Weighted cluster bounds for the extended Hubbard model of poly(2,5-thienylene ketone)

An infinite chain of C5H2OS units is modelled by one π orbital on each of the sites A, B, C, D, F (carbon); E (sulfur); G (carbonyl oxygen). Each cell's bonds, with the far end's cell offset in brackets, are of five types:
  α: A–B, C–D, with t = 2.6
  β: F–G, with t = 2.6
  γ: B–C, with t = 2.2
  δ: D–F, F–A(1), with t = 2.2
  ζ: A–E, D–E, with t = 1.7
Coordination numbers are 3 for A, D and F, 2 for B, C and E, and 1 for G.

  H = Σ_bonds [−t T_ij + V q_i q_j] + Σ_sites [(U/2) q_i² + ε q_i],

with T_ij = Σ_σ (c†_iσ c_jσ + h.c.) and q_i = n_i − Z_i. Here V = 1 and U = 5; ε = 0, Z = 1 on A, B, C, D and F; ε = 0, Z = 2 on E; ε = −2.4, Z = 1 on G. Energies are in eV. There are n = 8/7 electrons per site, or 8 per cell, and e is the ground-state energy per site. How well do clusters of 2 to 7 sites bound e from below?

Bounds are rounded outwards (lower ones down, upper ones up), and levels are rounded down unless marked “about”. Unless stated otherwise, gaps and percentages come from the printed numbers.

Single bonds. Sharing each site's terms equally among its bonds writes H − μ Σ q_i, with μ = 1.8, as a sum of two-site operators h.
  α, 2 per cell (1 = A, 2 = B): h = −2.6 T_12 + q_1 q_2 + (5/6) q_1² + 1.25 q_2² − 0.6 q_1 − 0.9 q_2. With N = 0 to 4 electrons the lowest levels are 55/12, −0.8330, −4.6935, 7/24 − (17/120)√337 ≥ −2.3090 and 19/12.
  β, 1 per cell (1 = F, 2 = G): h = −2.6 T_12 + q_1 q_2 + (5/6) q_1² + 2.5 q_2² − 0.6 q_1 − 4.2 q_2. The levels are 137/15, 61/15 − (1/6)√493 ≥ 0.3660, −4.9325, −11/15 − (1/6)√277 ≥ −3.5073 and −7/15.
  γ, 1 per cell (1 = B, 2 = C): h = −2.2 T_12 + q_1 q_2 + 1.25(q_1² + q_2²) − 0.9(q_1 + q_2). The levels are 5.3, −0.05, −3.7135, −1.85 and 1.7.
  δ, 2 per cell (1 = D, 2 = F): h = −2.2 T_12 + q_1 q_2 + (5/6)(q_1² + q_2²) − 0.6(q_1 + q_2). The levels are 58/15, −23/30, −4.0793, −59/30 and 22/15.
  ζ, 2 per cell (1 = A, 2 = E): h = −1.7 T_12 + q_1 q_2 + (5/6) q_1² + 1.25 q_2² − 0.6 q_1 − 0.9 q_2. The levels are 307/30, 3.6622, −1.0874, −1.1437 and 7/30.
A cell has ⟨Σ q_i⟩ = 0, so e ≥ [2 × (−4.6935) − 4.9325 − 3.7135 + 2 × (−4.0793) + 2 × (−1.1437)]/7 ≥ −4.0685.

Upper bounds come from trial states. Uncorrelated sites, filled at random so as to minimize just the on-site terms, have energy 0. A Hartree–Fock state with no appreciable local spins and about equal densities on equivalent sites gives e ≤ −2.0211. Matrix-product states of bond dimension 16, 40 and 100 give e ≤ −2.1154, −2.1238 and −2.1241. A gap is the distance from a lower bound to −2.1241, relative to the energy 2.1241 gained over the uncorrelated sites.

Anderson's clusters. Averaging a ground state over the lattice's symmetries keeps its energy and gives equivalent terms equal means. The equivalent sites are A ~ D and B ~ C. So if a cluster operator h has the same total coefficient, for each type of term, as one cell of H − μ Σ q_i, then 7e = ⟨h⟩, which is at least the lowest level λ of h over all sectors of particle number and Sᶻ. Each bound has its own best μ, and a cluster's means refer to a mixture of the lowest states of h with the right density. Several clusters (I, II, …) may share h, and then their λ add. In equal sharing, each of them counts once for every symmetric copy that it has per cell. The table gives the lower bound on e when each total is shared equally, and when the shares are optimized. Sites are named by position, so B1 is site B of cell 1.
row | sites | shape | bonds | largest sector | equal weights | optimized | gap | seconds
(a) | A0 B0 C0; D0 F0 G0; A0 B0 E0 | path; path; path | 1α 1γ; 1β 1δ; 1α 1ζ | 9 | −2.9317 | −2.8342 | 33% | 0.2
(b) | A0 B0 C0; D0 F0 G0; A0 D0 E0 | path; path; path | 1α 1γ; 1β 1δ; 2ζ | 9 | −3.0496 | −2.9026 | 37% | 0.2
(c) | C0 D0 E0 F0; D0 F0 G0 A1; A0 B0 C0 D0 | star; star; path | 1α 1δ 1ζ; 1β 2δ; 2α 1γ | 36 | −2.5215 | −2.3900 | 13% | 0.3
(d) | C0 D0 E0 F0 G0; A0 B0 C0 D0 E0; C0 D0 F0 G0 A1 | tree; 5-ring; tree | 1α 1β 1δ 1ζ; 2α 1γ 2ζ; 1α 1β 2δ | 100 | −2.5777 | −2.2825 | 7.5% | 1
(e) | B0 C0 D0 E0 F0; C0 D0 F0 G0 A1; A0 B0 C0 D0 E0 | tree; tree; 5-ring | 1α 1γ 1δ 1ζ; 1α 1β 2δ; 2α 1γ 2ζ | 100 | −2.5595 | −2.2728 | 7.0% | 1
(f) | B0 C0 D0 E0 F0 G0; A0 C0 D0 E0 F0 A1 | tree; tree | 1α 1β 1γ 1δ 1ζ; 1α 2δ 2ζ | 400 | −2.6540 | −2.2727 | 7.0% | 3
(g) | B0 C0 D0 E0 F0 G0; A0 D0 E0 F0 G0 A1 | tree; tree | 1α 1β 1γ 1δ 1ζ; 1β 2δ 2ζ | 400 | −2.5523 | −2.2557 | 6.2% | 2
(h) | A0 B0 C0 D0 E0 F0 G0; A0 B0 C0 D0 E0 F0 A1 | 5-ring, two dangling sites; 5-ring, two dangling sites | 2α 1β 1γ 1δ 2ζ; 2α 1γ 2δ 2ζ | 1225 | −2.4853 | −2.2532 | 6.1% | 6
With equal weights (d), (e), (f) and (g) each lose to some smaller cluster. Optimized, (c) with 4 sites beats every equal-weight row.

Number the sites as listed, from 1. Row (b) has bonds α 12, γ 23 in I, β 23, δ 12 in II and ζ 13 23 in III. Its optimized weights, at μ = −0.03, round to
  h on I = −5.2 T_12 − 2.2 T_23 + 1.45 q_1² + 5 q_2² + 2 q_1 q_2 + q_2 q_3 − 0.95 q_1 − 0.11 q_2 + 0.17 q_3.
  h on II = −2.6 T_23 − 4.4 T_12 + 2.57 q_1² + 2.5 q_2² + 2.5 q_3² + q_2 q_3 + 2 q_1 q_2 − 2.37 q_3 + 0.23 q_1 + 0.03 q_2.
  h on III = −3.4(T_13 + T_23)/2 + 0.98(q_1² + q_2²)/2 + 2.5 q_3² + 2(q_1 q_3 + q_2 q_3)/2 + 0.78(q_1 + q_2)/2 + 0.03 q_3.
With 0, 1, 2, … electrons the lowest levels are about 10.34, −1.73, −9.246, −9.251, −9.254, −2.84, 8.56 on I; 12.68, 2.41, −5.45, −8.464, −8.464, −1.55, 8.46 on II; 14.14, 3.96, −2.19, −2.604, −2.604, −0.94, 1.76 on III. The proved minima give e ≥ [−9.2536 − 8.4644 − 2.6042]/7 ≥ −2.9032. A separate certificate, not shown, has less rounded coefficients, and its own minima over all particle numbers give −2.9026.

Row (c) has bonds α 12, δ 24, ζ 23 in I, β 23, δ 12 24 in II and α 12 34, γ 23 in III. In its certificate, at μ = −0.76, h is the sum over rows of the coefficient times the average of the operators.
operators | equal share | mean at equal shares (uncertified) | optimized coefficient, rounded
T_ij on α bonds, total −5.2:
  I: T_12 | 1/2 | 1.18 | −2.83
  III: T_12, T_34 | 1/2 | 1.43 | −2.37
T_ij on δ bonds, total −4.4:
  I: T_24 | 1/2 | 1.12 | −1.53
  II: T_12, T_24 | 1/2 | 0.65 | −2.87
q_i² on A and D, total 5:
  I: q_2² | 1/3 | 0.46 | 4.4
  II: q_1², q_4² | 1/3 | 0.09 | 0.24
  III: q_1², q_4² | 1/3 | 0.33 | 0.36
q_i² on B and C, total 5:
  I: q_1² | 1/2 | 0.26 | 0.95
  III: q_2², q_3² | 1/2 | 0.43 | 4.05
q_i² on F, total 2.5:
  I: q_4² | 2/3 | 0.29 | 0.18
  II: q_2² | 1/3 | 0.46 | 2.32
q_i q_j on α bonds, total 2:
  I: q_1 q_2 | 1/2 | −0.15 | 1.48
  III: q_1 q_2, q_3 q_4 | 1/2 | −0.22 | 0.52
q_i q_j on δ bonds, total 2:
  I: q_2 q_4 | 1/2 | −0.15 | 0.97
  II: q_1 q_2, q_2 q_4 | 1/2 | −0.06 | 1.03
q_i on A and D, total 1.52:
  I: q_2 | 1/3 | 0.004 | 0.29
  II: q_1, q_4 | 1/3 | −0.04 | 0.17
  III: q_1, q_4 | 1/3 | 0.01 | 1.06
q_i on B and C, total 1.52:
  I: q_1 | 1/2 | 0.05 | 0.43
  III: q_2, q_3 | 1/2 | −0.01 | 1.09
q_i on F, total 0.76:
  I: q_4 | 2/3 | 0.10 | −0.01
  II: q_2 | 1/3 | −0.17 | 0.77
The terms that leave no choice add −3.4 T_23 + 2.5 q_3² + 2 q_2 q_3 + 0.76 q_3 on I; −2.6 T_23 + 2.5 q_3² + q_2 q_3 − 1.64 q_3 on II; −2.2 T_23 + q_2 q_3 on III.
The levels are about 19.75, 6.01, −3.56, −5.79, −6.686, −6.689, −6.42, −1.09, 8.69 on I; 7.79, 0.48, −4.47, −5.13, −5.215, −5.214, −5.13, −0.68, 6.39 on II; 3.78, −1.43, −4.65, −4.825, −4.827, −3.76, −2.53, 1.79, 8.08 on III. The proved minima give e ≥ [−6.6891 − 5.2153 − 4.8272]/7 ≥ −2.3903. A separate certificate with less rounded coefficients gives −2.3900. Equal weights let ⟨T_24⟩ in I exceed ⟨T_12⟩ in II by 0.47, and the optimum brings both to about 0.84.

Reweighting (c) gains 0.1315, or 33% of its gap at equal weights. By the unrounded bounds of separate runs, reweighting only q_i² gives 84% of that gain, only q_i gives 22%, only T_ij gives 16% and only q_i q_j gives 12%. Reweighting all but q_i² gives 34%, all but q_i gives 95%, all but T_ij gives 92% and all but q_i q_j gives over 99%.

The gap 0.2659 of (c) splits among the terms of H by the difference of their uncertified means:
term | coefficient per site | mean in the bound | in the best trial state | part of the gap
T_ij on α bonds | −26/35 | 1.3876 | 1.4665 | −0.059
T_ij on β bonds | −13/35 | 1.5254 | 1.5906 | −0.024
T_ij on γ bonds | −11/35 | 1.3551 | 1.0114 | 0.108
T_ij on δ bonds | −22/35 | 0.8436 | 0.6951 | 0.093
T_ij on ζ bonds | −17/35 | 1.0833 | 0.7806 | 0.147
q_i² on A and D | 5/7 | 0.4105 | 0.3993 | −0.008
q_i² on B and C | 5/7 | 0.3952 | 0.3848 | −0.007
q_i² on E | 5/14 | 0.3371 | 0.2907 | −0.017
q_i² on G | 5/14 | 0.5319 | 0.4285 | −0.037
q_i q_j on γ bonds | 1/7 | −0.1972 | −0.1225 | 0.011
q_i q_j on ζ bonds | 2/7 | −0.1329 | −0.0959 | 0.011
q_i on G | −12/35 | 0.4555 | 0.3049 | 0.052
Four smaller terms, not listed, make up −0.004.

Result: −2.2532 ≤ e ≤ −2.1241 eV, a gap of 6.1%. The lower bound comes from row (h), by a separate certificate that is not shown. The best mean-field energy found, −2.0211, is too high by 0.1030 to 0.2321.